Borromean windows of AAAAB and its parts, in soft-core wells

Particles move in the three-dimensional continuum at zero total momentum, with H = Σkᵢpᵢ² + gΣxᵢⱼ v(rᵢⱼ), p = −i∇ and v(r) = 4 exp(−(r/0.3)²) − exp(−r²). Here k = ħ²/2m is 1/2 for A and 1 for B, and x is 0.33 for AA and 1 for AB. Like particles are bosons. For AAA, AAB, AAAA, AAAB and AAAAB, numbered as written, bound the critical g above which H has negative spectrum. Which can be bound while none of their parts is?

Bounds are rounded outwards (lower ones down, upper ones up), which can only narrow a proved window. The table's ratios come from the printed bounds, and are also rounded outwards.

Counting nodes at zero energy shows that p² + gv first binds at g₀ ∈ [3.2572, 3.2573]. So a pair binds at g₀(kᵢ + kⱼ)/x, which is in [9.870, 9.871] for AA and [4.885, 4.886] for AB.
If the kinetic energy T is at least Σaᵢⱼpᵢⱼ², with each pᵢⱼ conjugate to rᵢⱼ, then H ≥ 0 for g ≤ g₀ min(a/x). The naive shares (kᵢ + kⱼ)/(number of bodies − 1) drop each pair's overall motion, and Hall and Post's (kᵢ + kⱼ)(mᵢ + mⱼ)/Σm do not. Better still, take a simplex with squared edges Dᵢⱼ, put (Dⱼₗ − Dᵢₗ)/2Dᵢⱼ of each spectator's pₗ into pᵢⱼ, match T whenever pᵢ = −pⱼ and the rest vanish, and tune D until a is nearly proportional to x. Shares and their equations are exact rationals, used unrounded, and decimals of a/x are rounded down. In the other direction, a trial state has negative energy above g = ⟨T⟩/⟨−Σxv⟩.

AAA. For AA, the naive a/x = 50/33 gives 4.935, and Hall and Post's 2.020 gives 6.579.

AAB. For AA and AB, the naive a/x = (50/33, 3/4) gives 2.442, and Hall and Post's (80/33, 9/10) gives 2.931. Edges D₁₂ = 24 and D₁₃ = 23 give p₁₂ = (p₁ − p₂)/2 and p₁₃ = (p₁ − p₃)/2 − (1/46)p₂. Matching needs
a₁₂ + 0.5444 a₁₃ ≈ 1
(1/4) a₁₂ + 1.2287 a₁₃ ≈ 1.5
so T ≈ 0.3772 p₁₂² + 1.144 (p₁₃² + p₂₃²). Now a/x ≥ (1.142, 1.144), and nothing binds up to 3.719.

AAAA. For AA, the naive a/x = 1.010 gives 3.289, and Hall and Post's 50/33 gives 4.935.

AAAB. For AA and AB, the naive a/x = (1.010, 1/2) gives 1.628, and Hall and Post's (1.731, 9/14) gives 2.093. Edges D₁₂ = 16 and D₁₄ = 15 give p₁₂ = (p₁ − p₂)/2 and p₁₄ = (p₁ − p₄)/2 − (1/30)(p₂ + p₃). Matching needs
(3/2) a₁₂ + (128/225) a₁₄ = 1
(1/2) a₁₂ + (323/225) a₁₄ = 3/2
so T = (262/841) (p₁₂² + p₁₃² + p₂₃²) + (1575/1682) (p₁₄² + p₂₄² + p₃₄²). Now a/x ≥ (0.9440, 0.9363), and nothing binds up to 3.049.

AAAAB. For AA and AB, the naive a/x = (25/33, 3/8) gives 1.221, and Hall and Post's (1.346, 1/2) gives 1.628. Edges D₁₂ = 38 and D₁₅ = 35 give p₁₂ = (p₁ − p₂)/2 and p₁₅ = (p₁ − p₅)/2 − (3/70)(p₂ + p₃ + p₄). Matching needs
2 a₁₂ + 0.5894 a₁₅ ≈ 1
(3/4) a₁₂ + 1.6269 a₁₅ ≈ 1.5
so T ≈ 0.2642 (p₁₂² + p₁₃² + p₁₄² + p₂₃² + p₂₄² + p₃₄²) + 0.8002 (p₁₅² + p₂₅² + p₃₅² + p₄₅²). Now a/x ≥ (0.8005, 0.8001), and nothing binds up to 2.606.

Sums of correlated Gaussians (their number and time in brackets) give upper bounds. The last column is the critical g relative to the g at which one of the cluster's pairs first binds, so it is at most 1.
cluster | critical g ≥ | ≤, small basis | ≤, large basis | ratio
AAA | 6.579 | 7.859 (8, 0.2 s) | 7.842 (32, 2.6 s) | [0.666, 0.795]
AAB | 3.719 | 4.413 (8, 0.1 s) | 4.378 (32, 1.1 s) | [0.761, 0.897]
AAAA | 4.935 | 6.259 (6, 0.8 s) | 6.237 (28, 15 s) | [0.499, 0.632]
AAAB | 3.049 | 3.848 (6, 0.2 s) | 3.815 (28, 2.8 s) | [0.624, 0.781]
AAAAB | 2.606 | 3.375 (6, 0.7 s) | 3.356 (28, 32 s) | [0.533, 0.688]
AAA is bound with no bound part for 7.842 < g ≤ 9.870. AAB is bound with no bound part for 4.378 < g ≤ 4.885. AAAA is bound with no bound part for 6.237 < g ≤ 6.579. AAAB has negative spectrum before any pair does, but AAB is only excluded up to 3.719, so which of them binds first is undecided. AAAAB has negative spectrum before any pair does, but AAAB is only excluded up to 3.049, so which of them binds first is undecided.